Three particles on a line with contact forces, of masses 4, 1 and 1

In the 1D continuum (ħ = 1), three particles with masses 4, 1 and 1 have
H = p₁²/8 + p₂²/2 + p₃²/2 − 6δ(x₁₂) − 2δ(x₁₃) − δ(x₂₃).
E is the bottom of the spectrum at zero total momentum, with no exchange symmetry imposed. Here xᵢⱼ = xᵢ − xⱼ.

Final and intermediate bounds are rounded outwards (lower ones down, upper ones up). Percentage gaps come from the printed bounds.

1. Pairs. If the momentum k is conjugate to a separation x, the lowest level of ak² − gδ(x) is −g²/(4a). A sum of such terms is at least the sum of their minima, and repulsions can be dropped. If each particle splits its kinetic energy equally among its pairs, they get a = 5/16, 5/16, 1/2, and E ≥ −(36/(5/16) + 4/(5/16) + 1/(1/2))/4 = −32.5.

2. Better shares. Each of these momenta is conjugate to its pair's separation, and is squared using p₁ + p₂ + p₃ = 0:
k₁₂ = p₁/5 − 0.8p₂, k₁₂² = p₁²/5 + 0.8p₂² − 0.16p₃²
k₁₃ = 0.07p₁ − 0.93p₃, k₁₃² = 0.07p₁² − 0.0651p₂² + 0.93p₃²
k₂₃ = p₂/6 − 5p₃/6, k₂₃² = −5p₁²/36 + p₂²/6 + 5p₃²/6
The kinetic energy is at least 0.616k₁₂² + 0.449k₁₃² + 0.217k₂₃², term by term:
p₁²: 0.2·0.616 + 0.07·0.449 − (5/36)·0.217 ≤ 1/8
p₂²: 0.8·0.616 − 0.0651·0.449 + (1/6)·0.217 ≤ 1/2
p₃²: −0.16·0.616 + 0.93·0.449 + (5/6)·0.217 ≤ 1/2
So E ≥ −(36/0.616 + 4/0.449 + 1/0.217)/4 ≥ −17.99.

3. Local energy. The kinks of ψ = exp(−0.1(48|x₁₂| + 16|x₁₃| + 5|x₂₃|)) cancel every δ. With the particles in a given order, ψ decays along each gap at a rate that sums the coefficients across it. Let Q = Σ (change of rate at a particle)²/(its mass). With rates in units of 0.1, Hψ/ψ = −0.005Q. Up to symmetry the orders are
123: rates 64, 21; Q = 64²/4 + 43² + 21² = 3314
132: rates 64, 53; Q = 64²/4 + 11² + 53² = 3954
213: rates 53, 21; Q = 53² + 32²/4 + 21² = 3506
By Barta's inequality the worst order, 132, gives E ≥ −0.005·3954 = −19.77.

4. The same ψ as a trial state. An order's weight is its relative multiplicity (1 unless marked) over the product of its rates:
Σ weights = 1/1344 + 1/3392 + 1/1113 = 23/11872 ≤ 0.0019374,
Σ weights·Q = 3314/1344 + 3954/3392 + 3506/1113 ≥ 6.7815,
so E ≤ −0.005·6.7815/0.0019374 ≤ −17.50.

Result: −17.99 ≤ E ≤ −17.50. Relative to the trial state's total binding, 17.50, the gaps are 85.7% (equal shares), 2.8% (tuned shares) and 13.0% (local energy). Orders equivalent to 132 hold 15.2% of ψ², and those equivalent to 213, with the largest weight, hold 46.4%.

The same argument bounds each pair of fragments. Their largest Q add up to one of these values, each shown for one split:
23 and 1: 5² + 5² = 50
13 and 2: 16²/4 + 16² = 320
12 and 3: 48²/4 + 48² = 2880
So the break-up threshold is at least −0.005·2880 = −14.4, and the cluster is bound by at least 3.1.

Second case. Three particles with masses 1, 4 and 1 have
H = p₁²/2 + p₂²/8 + p₃²/2 − δ(x₁₂) − δ(x₁₃) − 6δ(x₂₃).

1. Pairs. If each particle splits its kinetic energy equally among its pairs, they get a = 5/16, 1/2, 5/16, and E ≥ −(1/(5/16) + 1/(1/2) + 36/(5/16))/4 = −30.1.

2. Better shares. Each of these momenta is conjugate to its pair's separation, and is squared using p₁ + p₂ + p₃ = 0:
k₁₂ = p₁, k₁₂² = p₁²
k₁₃ = 0.9p₁ − p₃/10, k₁₃² = 0.9p₁² − 0.09p₂² + p₃²/10
k₂₃ = p₂/4 − 3p₃/4, k₂₃² = −3p₁²/16 + p₂²/4 + 3p₃²/4
The kinetic energy is at least 5k₁₂²/16 + 25k₁₃²/74 + 23k₂₃²/37, term by term:
p₁²: 5/16 + 0.9·(25/74) − (3/16)(23/37) = 1/2
p₂²: −0.09·(25/74) + (1/4)(23/37) = 1/8
p₃²: 0.1·(25/74) + (3/4)(23/37) = 1/2
So E ≥ −(1/(5/16) + 1/(25/74) + 36/(23/37))/4 ≥ −16.02.

3. Local energy. The kinks of ψ = exp(−0.1(8|x₁₂| + 5|x₁₃| + 48|x₂₃|)) cancel every δ. With rates in units of 0.1, Hψ/ψ = −0.005Q. Up to symmetry the orders are
123: rates 13, 53; Q = 13² + 40²/4 + 53² = 3378
132: rates 13, 56; Q = 13² + 43² + 56²/4 = 2802
213: rates 56, 53; Q = 56²/4 + 3² + 53² = 3602
By Barta's inequality the worst order, 213, gives E ≥ −0.005·3602 = −18.01.

4. The same ψ as a trial state.
Σ weights = 1/689 + 1/728 + 1/2968 = 61/19292 ≤ 0.0031620,
Σ weights·Q = 3378/689 + 2802/728 + 3602/2968 ≥ 9.9652,
so E ≤ −0.005·9.9652/0.0031620 ≤ −15.75.

Result: −16.02 ≤ E ≤ −15.75. Relative to the trial state's total binding, 15.75, the gaps are 91.1% (equal shares), 1.7% (tuned shares) and 14.3% (local energy). Orders equivalent to 213 hold 10.7% of ψ², and those equivalent to 123, with the largest weight, hold 45.9%.

The same argument bounds each pair of fragments. Their largest Q add up to one of these values, each shown for one split:
23 and 1: 48²/4 + 48² = 2880
13 and 2: 5² + 5² = 50
12 and 3: 8² + 8²/4 = 80
So the break-up threshold is at least −0.005·2880 = −14.4, and the cluster is bound by at least 1.35.